The transverse-field Ising model on a polyhedron of 10 triangles and 2 quadrilaterals, at Γ = 0.5

With Pauli matrices on 9 sites, H = C − Γ Σ Xᵢ and C = Σ J ZᵢZⱼ over 19 bonds:
J = 2 on 1–2, 3–4, 3–5, 3–9, 4–7, 5–7, 6–8, 7–9
J = 1 on 1–3, 2–3, 4–5, 4–9, 6–7, 7–8
J = −1 on 1–5, 2–9, 5–6, 5–9, 8–9
Bound the lowest energy E₀.

Bounds are rounded outwards (lower ones down, upper ones up), and the values g(b) are rounded down before they are summed. Errors come from the printed bounds.

C is least, −15, in 18 configurations, such as {3,7} down, which frustrates 1–2, 4–5, 4–9, 6–8. So −15 − 9×0.5 = −19.5 ≤ E₀ ≤ −15. Give each site half of its bonds' energy, of size at most ½Σ|J|. Xᵢ anticommutes with that, so E₀ ≥ −4×√(0.5² + 2²) − √(0.5² + 3²) − 4×√(0.5² + 4²) ≥ −27.413. That ignores frustration. Sharing out only 0.1C, and bounding the rest by C's minimum, E₀ ≥ −0.9×15 − 4×√(0.5² + 0.2²) − √(0.5² + 0.3²) − 4×√(0.5² + 0.4²) ≥ −18.799.

No off-diagonal element is positive, so E₀ ≥ min Hψ/ψ over configurations, for any ψ > 0 (Barta). Take ψ = r^(C/2) with r = 0.68. If flipping site i raises C by 2bᵢ, then Hψ/ψ = Σ g(bᵢ) with g(b) = −b/2 − 0.5×0.68ᵇ, which is at least −4.023 at b = 8, −3.05 at 6, −2.107 at 4, −1.232 at 2, −0.5 at 0, −0.082 at −2, −0.339 at −4, −2.058 at −6, −6.938 at −8. The worst configuration at each value of C:
C | configurations | down spins of the worst | Hψ/ψ
−15 | 18 | {3,7} | 2g(8) + 2g(6) + g(2) + 4g(0) ≥ −17.378
−11 | 22 | {3,4,7} | 2g(8) + 2g(4) + 4g(0) + g(−2) ≥ −14.342
−7 | 60 | {1,2,3,7} | g(8) + 3g(4) + g(2) + 2g(0) + 2g(−4) ≥ −13.254
−3 | 128 | {3,5,7} | 4g(4) + 2g(0) + 2g(−2) + g(−6) ≥ −11.65
1 | 130 | {3} | g(8) + 2g(2) + 2g(0) + 3g(−2) + g(−8) ≥ −14.671
5 | 86 | {3,4,5,7} | g(6) + 4g(0) + 2g(−2) + g(−4) + g(−8) ≥ −12.491
9 | 40 | {1,6} | 4g(2) + g(−2) + 4g(−6) ≥ −13.242
13 | 20 | {1} | 2g(2) + 3g(−2) + g(−4) + 2g(−6) + g(−8) ≥ −14.103
17 | 8 | {} | 6g(−2) + g(−6) + 2g(−8) ≥ −16.426
So Barta's bound is E₀ ≥ −17.378.

The eigenvector certifies −16.62623 ≤ E₀ ≤ −16.62622. It has mean X ≈ 0.41, and weight ≈ 0.97 on the 18 minima of C. Optimized Barta and Rayleigh bounds, with sizes counted after symmetry, and errors from that upper end relative to the 1.62622 that it gains below −15:
  log ψ ∝ C (1 parameter): −17.370 (46%) and −16.452 (11%)
  a weight per bond (7 parameters): −16.746 (7.4%) and −16.596 (1.9%)
  + ZᵢZⱼ at distance 2 (12 parameters): −16.718 (5.6%) and −16.611 (0.94%)
  + all ZᵢZⱼ (13 parameters): −16.705 (4.8%) and −16.611 (0.94%)
  + any function of each bᵢ (28 parameters): −16.6278 (0.097%) and −16.62600 (0.014%)
Minimizing ⟨H⟩ subject only to ⟨O†O⟩ ≥ 0 needs no enumeration. It gives −18.034 (87%; 43 moments) with O spanned by 1 and single Paulis, −16.923 (18%; 106 moments) with bond ZZ too and −16.62693 (0.044%; 675 moments, 0.4 s) with all bond strings.

The two simple lower bounds at other fields, each retuned, with wC shared out among the sites and the rest bounded by C's minimum:
Γ | w | anticommutation ≥ | r | Barta ≥ | E₀ ≤
0.25 | 0.05 | −16.90 | 0.62 | −16.14 | −15.76
1 | 0.2 | −22.60 | 0.748 | −20.11 | −18.66
3 | 0.65 | −37.79 | 0.8642 | −33.61 | −30.89
10 | 1 | −94.32 | 0.9518 | −92.40 | −91.07